Charge transfer with three strictly correlated electrons on 8 sites of a simple cubic lattice

A finite lattice model has three electrons, at most one per site. The sites are A (0,0,0), B (1,0,0), C (0,0,1), D (4,0,0), E (5,0,0), F (4,1,0), G (5,1,0), H (5,0,1). The Coulomb pair energy 120/r is rounded to w = 120, 85, 69, 40, 38, 30, 29, 28, 24, 24, 23 at squared distances r² = 1, 2, 3, 9, 10, 16, 17, 18, 25, 26, 27. For 0 ≤ x ≤ 0.7 the mean occupations are ρ = A 0.7 − x, B 1 − x, C 0.5, D 0.2, E 0.1 + x, F 0.2, G 0.1 + x, H 0.2. A plan is a mixture of configurations (lists of occupied sites) with these means, and V(x) is the least mean repulsion of any plan.

The pair energies are
    B   C  D   E   F   G   H
A 120 120 30  24  29  24  24
B      85 40  30  38  29  29
C         29  24  28  23  24
D            120 120  85  85
E                 85 120 120
F                    120  69
G                         85

Lower bounds. For a potential u on the sites, let c be the least of repulsion minus summed u over the 56 configurations. Averaging over a plan gives V(x) ≥ c + Σ u_i ρ_i(x), a line of slope u_E + u_G − u_A − u_B. Each u below is optimal at the stated x, and a configuration that attains c is in brackets.
1. At x = 0, u = (188, 163, 152, 17, 1, 14, 0, 0) has c = 325 − 503 = −178 (ABC) and Σuρ = 376.9 − 350x, so V ≥ 198.9 − 350x.
2. At x = 0.7, u = (1, 12, 0, 124, 154, 88, 118, 118) has c = 174 − 279 = −105 (ADE) and Σuρ = 105.9 + 259x, so V ≥ 0.9 + 259x.
3. Lines 1 and 2 cross at x ≈ 0.33, where u = (35, 49, 0, 16, 22, 13, 20, 6) has c = 174 − 106 = 68 (ABE) and Σuρ = 84.7 − 42x, so V ≥ 152.7 − 42x.
4. Lines 1 and 3 cross at x = 0.15, where u = (90, 65, 54, 17, 1, 14, 0, 0) has c = 190 − 172 = 18 (ABD) and Σuρ = 161.3 − 154x, so V ≥ 179.3 − 154x.
5. Lines 2 and 3 cross at x ≈ 0.50, where u = (1, 12, 0, 46, 76, 10, 40, 40) has c = 174 − 123 = 51 (ADE) and Σuρ = 43.5 + 103x, so V ≥ 94.5 + 103x.
6. Lines 3 and 4 cross at x ≈ 0.24, where u = (36, 50, 1, 17, 2, 0, 0, 0) has c = 174 − 88 = 86 (ABE) and Σuρ = 79.3 − 84x, so V ≥ 165.3 − 84x.
7. Lines 3 and 5 cross at x ≈ 0.40, where u = (2, 13, 0, 13, 42, 10, 40, 6) has c = 139 − 55 = 84 (ADG) and Σuρ = 28.4 + 67x, so V ≥ 112.4 + 67x.
8. Lines 3 and 7 cross at x ≈ 0.37, where u = (2, 16, 0, 16, 22, 13, 20, 6) has c = 139 − 38 = 101 (ADG) and Σuρ = 28.6 + 24x, so V ≥ 129.6 + 24x.
9. Lines 5 and 7 cross at x ≈ 0.50, where u = (1, 12, 0, 12, 42, 10, 40, 6) has c = 138 − 53 = 85 (AEF) and Σuρ = 26.5 + 69x, so V ≥ 111.5 + 69x.

Upper bounds. At both ends, and wherever the highest line changes, a plan attains it:
x = 0: 0.2 ABC + 0.2 ABH + 0.2 BCF + 0.1 ABD + 0.1 ABE + 0.1 ABG + 0.1 BCD costs 0.2·325 + 0.2·173 + 0.2·151 + 0.1·190 + 0.1·174 + 0.1·173 + 0.1·154 = 198.9.
Lines 1 and 4, x = 19.6/196 = 0.1: 0.2 ABE + 0.2 ABH + 0.2 BCF + 0.1 ABG + 0.1 ACD + 0.1 BCD + 0.1 BCG costs 0.2·174 + 0.2·173 + 0.2·151 + 0.1·173 + 0.1·179 + 0.1·154 + 0.1·137 = 163.9.
Lines 4 and 6, x = 14/70 = 0.2: 0.3 ABE + 0.3 BCG + 0.2 AFH + 0.2 BCD costs 0.3·174 + 0.3·137 + 0.2·122 + 0.2·154 = 148.5.
Lines 6 and 3, x = 12.6/42 = 0.3: 0.3 BCE + 0.2 ADG + 0.2 BCG + 0.1 ABE + 0.1 AFH + 0.1 BFH costs 0.3·139 + 0.2·139 + 0.2·137 + 0.1·174 + 0.1·122 + 0.1·136 = 140.1.
Lines 3 and 8, x = 23.1/66 = 0.35: 0.35 BCE + 0.2 ADG + 0.15 BCG + 0.1 AEF + 0.1 BGH + 0.05 AFH + 0.05 BFH costs 0.35·139 + 0.2·139 + 0.15·137 + 0.1·138 + 0.1·143 + 0.05·122 + 0.05·136 = 138.
Lines 8 and 7, x = 17.2/43 = 0.4: 0.3 BCE + 0.2 AEF + 0.2 BGH + 0.1 ADG + 0.1 BCG + 0.1 CDG costs 0.3·139 + 0.2·138 + 0.2·143 + 0.1·139 + 0.1·137 + 0.1·137 = 139.2.
Lines 7 and 9, x = 0.9/2 = 0.45: 0.25 BCE + 0.2 AEF + 0.2 BGH + 0.2 CDG + 0.05 AEG + 0.05 BCG + 0.05 BEG costs 0.25·139 + 0.2·138 + 0.2·143 + 0.2·137 + 0.05·168 + 0.05·137 + 0.05·179 = 142.55.
Lines 9 and 5, x = 17/34 = 0.5: 0.2 BCE + 0.2 BGH + 0.2 CDG + 0.1 AEF + 0.1 AEG + 0.1 BEG + 0.1 CEF costs 0.2·139 + 0.2·143 + 0.2·137 + 0.1·138 + 0.1·168 + 0.1·179 + 0.1·137 = 146.
Lines 5 and 2, x = 93.6/156 = 0.6: 0.2 BEG + 0.2 BGH + 0.2 CEF + 0.1 AEG + 0.1 CDE + 0.1 CDG + 0.1 CEG costs 0.2·179 + 0.2·143 + 0.2·137 + 0.1·168 + 0.1·173 + 0.1·137 + 0.1·167 = 156.3.
x = 0.7: 0.3 BEG + 0.3 CEG + 0.2 CEF + 0.2 DGH costs 0.3·179 + 0.3·167 + 0.2·137 + 0.2·255 = 182.2.
Mixing neighbouring plans attains it in between, so V is exact throughout. Its greatest sag below its end-to-end chord is 52.55, and relative to that the largest gap was 103% with 2 lines, 28% with 3 or 4, 6.6% with 5 or 6, 2.5% with 7 and 0.18% with 8.

At a kink two potentials are optimal, so their difference stops a combination of counts n from fluctuating:
x | slope | in every optimal plan
0.1 | −350 → −154 | n(ABC) = 2
0.2 | −154 → −84 | n(E) − 14n(F) − 15n(B) − 53n(C) − 54n(A) = −68, and also n(AC) = 1
0.3 | −84 → −42 | 3n(EG) + 2n(F) + n(H) = 3, and also n(EFG) = 1
0.35 | −42 → 24 | n(AB) = 1
0.4 | 24 → 67 | 23n(EG) + 3n(ACH) = 26
0.45 | 67 → 69 | n(ABD) = 1
0.5 | 69 → 103 | n(DEH) = 1
0.6 | 103 → 259 | n(ABC) = 1
For any bias b between −350 and −154, V(x) − bx is least at x = 0.1.